Bose–Bose mixture on the striped square lattice at filling 1/2 + 1/2

Each site of the infinite striped square lattice (rows of A sites alternate with rows of B sites) holds any number of bosons a and b, with n = n_a + n_b. An A site (1/2 of all) has 2 AA bonds and 2 AB bonds, and a B site has 2 AB bonds and 2 BB bonds.
H = −Σ_AA K_ij − 2 Σ_AB K_ij − 2 Σ_BB K_ij + Σ u_i, with K_ij = a_i†a_j + b_i†b_j + h.c. and u = 20n_a(n_a − 1) + 20n_b(n_b − 1) − 10n_a n_b, to which B sites add 30n.
Bound e, the lowest energy per site at mean density ⟨n_a⟩ = 1/2 and ⟨n_b⟩ = 1/2.

Bounds and percentage ranges are rounded outwards (lower ends down, upper ends up). Gaps and other percentages come from the printed numbers.

Anderson's bound writes H as a sum of overlapping cluster Hamiltonians h, each at least its lowest level. A chemical potential handles the density: replacing u by v = u − 17n shifts e by −17. Each h conserves N = Σ n, so small N can be diagonalized (levels at or near the minimum are rounded down, to certified floors). For the tail of large N, h is bounded by a sum of one-site floors, since ±K_ij ≤ n_i + n_j, and minimizing over the composition gives u ≥ (15/2)n² − 20n before the shift on B.
An AA bond has h = −K₁₂ + (1/6)(v₁ + v₂). On |a, b⟩, |ab, 0⟩ (symmetrized) it is [−17/3, −2; −2, −22/3]. For N = 0…8 the lowest levels, with their (N_a, N_b), are 0, −3.833 (1, 0), −8.667 (1, 1), −11.743 (2, 1), −15.7788 (2, 2), −15.267 (3, 2), −15.655 (3, 3), −13.564 (4, 3), −12.344 (4, 4). For whole n the floor is 1.25n² − (43/6)n ≥ 5n − 355/12 on each end, so h ≥ 5N − 355/6, which is at least −14.1667 from N = 9 on.
An AB bond, from A to B, has h = −2K₁₂ + (1/3)v₁ + ¼v₂. On |0, ab⟩, |b, a⟩, |a, b⟩, |ab, 0⟩ it is [4, −2, −2, 0; −2, −29/12, 0, −2; −2, 0, −29/12, −2; 0, −2, −2, −44/3]. For N = 0…6 the lowest levels, with their (N_a, N_b), are 0, −6.095 (1, 0), −15.3079 (1, 1), −14.29 (2, 1), −14.866 (2, 2), −11.478 (3, 2), −9.668 (3, 3). For whole n the floor is 2.5n² − (43/3)n ≥ 8n − 148/3 on A and 1.875n² − 3.75n ≥ 8n − 18.375 on B, so h ≥ 8N − 1625/24, which is at least −11.7084 from N = 7 on.
A BB bond has h = −2K₁₂ + ¼(v₁ + v₂). On |a, b⟩, |ab, 0⟩ (symmetrized) it is [13/2, −4; −4, 4]. For N = 0…3 the lowest levels, with their (N_a, N_b), are 0, 1.25 (1, 0), 1.059 (1, 1), 3.801 (2, 1). For whole n the floor is 1.875n² − 3.75n ≥ 2n − 4 on each end, so h ≥ 2N − 8, which is at least 0 from N = 4 on.
So e ≥ 17 + 1/2 × (−15.7788) − 15.3079 + 1/2 × 0 ≥ −6.198.

Trial states bound e from above. The best Gutzwiller product of one-site states that was found has n = 2 on A, and n = 0 on B. On-site energy −5 and hopping 0 give, allowing 0.001 for rounding errors, e ≤ −4.999. Products of clusters of 2 sites, holding 1/2 of the AB bonds, give −5.099. Those of 3 sites, holding 2/3 of the AB bonds, give −5.133.

In the table, a cluster's bonds first have equal weights within a class, each with its share of its ends. Then each u, n_a, n_b and bond gets its own weight. The chemical potential is optimized for every entry. Sectors up to the listed N are certified one by one, on symmetric states, which hold the lowest level by Perron–Frobenius. An asterisk means that the tail's floor is reached, so a higher N could do better. Gaps from the reweighted bounds to −5.133 are relative to T = 0.267, the size of the hopping energy in the cluster product.
clusters | sites | N ≤ | states in the largest sector | e ≥ (equal) | e ≥ (reweighted) | gap | seconds
bonds | 2, 2, 2 | 18 | 100 | −6.196 | −5.716* | 218% | 3
4-rings | 4 | 18 | 24200 | −5.613 | −5.613 | 180% | 36

At the optimum the 4-site cluster has N = 4. Thus −5.613 ≤ e ≤ −5.133, and the Gutzwiller bound is too high by 50% to 230% of T.

With the hopping scaled by s, using reweighted bonds:
s | e ≥ | Gutzwiller e ≤
1/4 | −5.042 | −4.999
1/2 | −5.172 | −4.999
3/4 | −5.395 | −4.999
5/4 | −6.141 (limited by the tail) | −4.999
3/2 | −6.671 (limited by the tail) | −4.999
2 | −8.056 (limited by the tail) | −5.056
As e is concave in s, the true hopping energy at s = 1 is at least (−8.056 + 5.133)/1 = −2.923 and at most (−5.133 + 5.042)/0.75 < −0.121.